Sums of squares for the gap of a qubit chain with a matrix-product ground state

On an infinite chain with the states |0⟩, |1⟩, Ω has amplitudes ⋯A(s₁)A(s₂)⋯, where
A(0) = [[0,0], [0,3]]
A(1) = [[1,−1], [−2,2]]
In H = Σhᵢ, each h projects 3 adjacent sites on the kernel of their density matrix in Ω. Bound the bulk gap Δ.

All bounds are rounded outwards (lower ones down, upper ones up). The percentage after “at least” comes from the printed bounds, and is rounded down.

The entries of A(s₁)A(s₂)A(s₃) give the 3-site states that occur in Ω:
(1,1): 6|101⟩ + 9|111⟩
(1,2): −9|100⟩ − 6|101⟩ − 9|110⟩ − 9|111⟩
(2,1): −18|001⟩ − 18|011⟩ − 12|101⟩ − 18|111⟩
(2,2): 27|000⟩ + 18|001⟩ + 18|010⟩ + 18|011⟩ + 18|100⟩ + 12|101⟩ + 18|110⟩ + 18|111⟩
They span 4 of 8 dimensions. Products of length 2 span all 2×2 matrices and 3 sites have exactly 4 zero-energy states. So on any longer stretch those differ only by their end indices, and Ω is the infinite chain's only one. The range of h, split into the parts P that it does not mix, is the orthogonal complement, spanned by these orthogonal vectors (squared norms in brackets):
P₁: φ₁ = 2|000⟩ − 3|010⟩ (13)
P₂: φ₂ = |001⟩ − |011⟩ (2)
P₃: φ₃ = |100⟩ − |110⟩ (2)
P₄: φ₄ = 3|101⟩ − 2|111⟩ (13)

The transfer map E(X) = ΣA(s)XA(s)ᵀ is [[1,−1,−1,1], [−2,2,2,−2], [−2,2,2,−2], [4,−4,−4,13]] on X₁₁,X₁₂,X₂₁,X₂₂. From x²(x − 3)(x − 15) = 0 its top eigenvalue is λ = 15, with left eigenvector L = [[2,−2], [−2,5]] and right R = [[1,−2], [−2,10]]. The next in modulus is 3, so the correlation length is 0.621.

Upper bound. Superpose, with phases zˣ = e^(ikx), the states in which site x has B in place of A, where B(0) = e₂₂, B(1) = 0 in matrix units eᵢⱼ. A term of H feels only the copies with B under it, and each φ contributes:
φ | N = ⟨φ|BAA + zABA + z²AAB⟩ | tr(N†LNR)/‖φ‖²
φ₁ | 18ze₂₂ | 16200/13
φ₂ | −6ze₂₁ + 6ze₂₂ | 1350
φ₃ | −3ze₁₂ + 6ze₂₂ | 1350
φ₄ | 6ze₁₁ − 6ze₁₂ − 12ze₂₁ + 12ze₂₂ | 16200/13
The sum 67500/13, over λ³tr(LR) = 202500, is the energy per site: 1/39 at k = 0. Less their component 1/6 along Ω, copies 0,1,2,3 sites apart overlap by 1/36, 1/180, 1/900, 1/4500, and the Fourier sum of all overlaps is the squared norm per site, 1/24. So Δ ≤ 8/13. The single mode Σₓe^(ikx)(Oₓ − ⟨O⟩)Ω with O = |0⟩⟨0| and k = 0 gives 8/13. Optimizing B on 1, 2, 3, 4, 5, 6 sites (4, 8, 16, 32, 64, 128 parameters, 0.06 s) gives Δ ≤ 8/13, 8/13, 8/13, 8/13, 8/13, 8/13 at k = 0.

A short certificate, checked exactly, is M = (1/2){h₁,h₂} + (1/2){h₂,h₃} + {h₁,h₃} + (5/52)h₁ + (5/26)h₂ + (5/52)h₃ ≥ 0, with h² = h. The anticommutators have total weight 1 at each distance up to 2, as in H², and farther terms commute and have products ≥ 0. So the translates of M add up to at most H² − (8/13)H, and Δ ≥ 8/13.

Lower bounds. Let εₘ be the least nonzero level of m consecutive terms with open ends. Terms more than 2 apart commute, so their products are ≥ 0, and ‖h‖ ≤ 1. Squaring the block and adding its translates, as Knabe did, then gives Δ ≥ (mεₘ − 2²)/(m − 2). Gosset and Mozgunov's weights j(m + 1 − j) on the terms give (225/196)(ε₈ − 8/15) at m = 8. More flexibly, a semidefinite program makes Σᵢⱼhᵢhⱼ/(m − |i − j|) − γΣhᵢ/m + Y⊗1 − 1⊗Y ≥ 0 on the block, where Y acts on the excited states of m − 1 terms, within each class of strings that they connect. Over all translates Y cancels and only distant products are missing, so H² ≥ γH and Δ ≥ γ.
m | largest matrix | εₘ ≥ | Knabe | Gosset–Mozgunov | unknowns in Y | γ | seconds
3 | 8 | 0.7280 | none | none | 24 | 0.615384 | 0.03
4 | 16 | 0.6888 | none | none | – | not run | <0.01
5 | 32 | 0.6669 | none | none | – | not run | <0.01
6 | 64 | 0.6534 | none | none | – | not run | 0.01
7 | 128 | 0.6446 | 0.102 | none | – | not run | 0.04
8 | 256 | 0.6385 | 0.184 | 0.120 | – | not run | 0.1

What mattered at m = 3. Each version of that inequality is limited by a worst block state (uncertified), whose products at distance 0, 1, … add up to about the best γ, in units of its energy. With Y = 0 it has 25, 50, 25% of its energy on successive terms (averaged over degenerate states), whereas Y forces equal shares.
version | % of its energy in the leading parts of h | products by distance | γ
Y = 0 | P₂: 26, P₃: 26, P₁: 24, P₄: 24 | 1.000, −0.408, ≈0 | 0.592
full | P₂: 26, P₃: 26, P₁: 24, P₄: 24 | 1.000, −0.385, ≈0 | 0.615384
The best trial state puts 24, 26, 26, 24% of its energy in P₁, P₂, P₃, P₄.

So Δ = 8/13 exactly. The level ε₈ exceeds Δ by at least 3.7%. A ring of 14 sites has gap 0.615 (uncertified), but these bounds are for the infinite chain.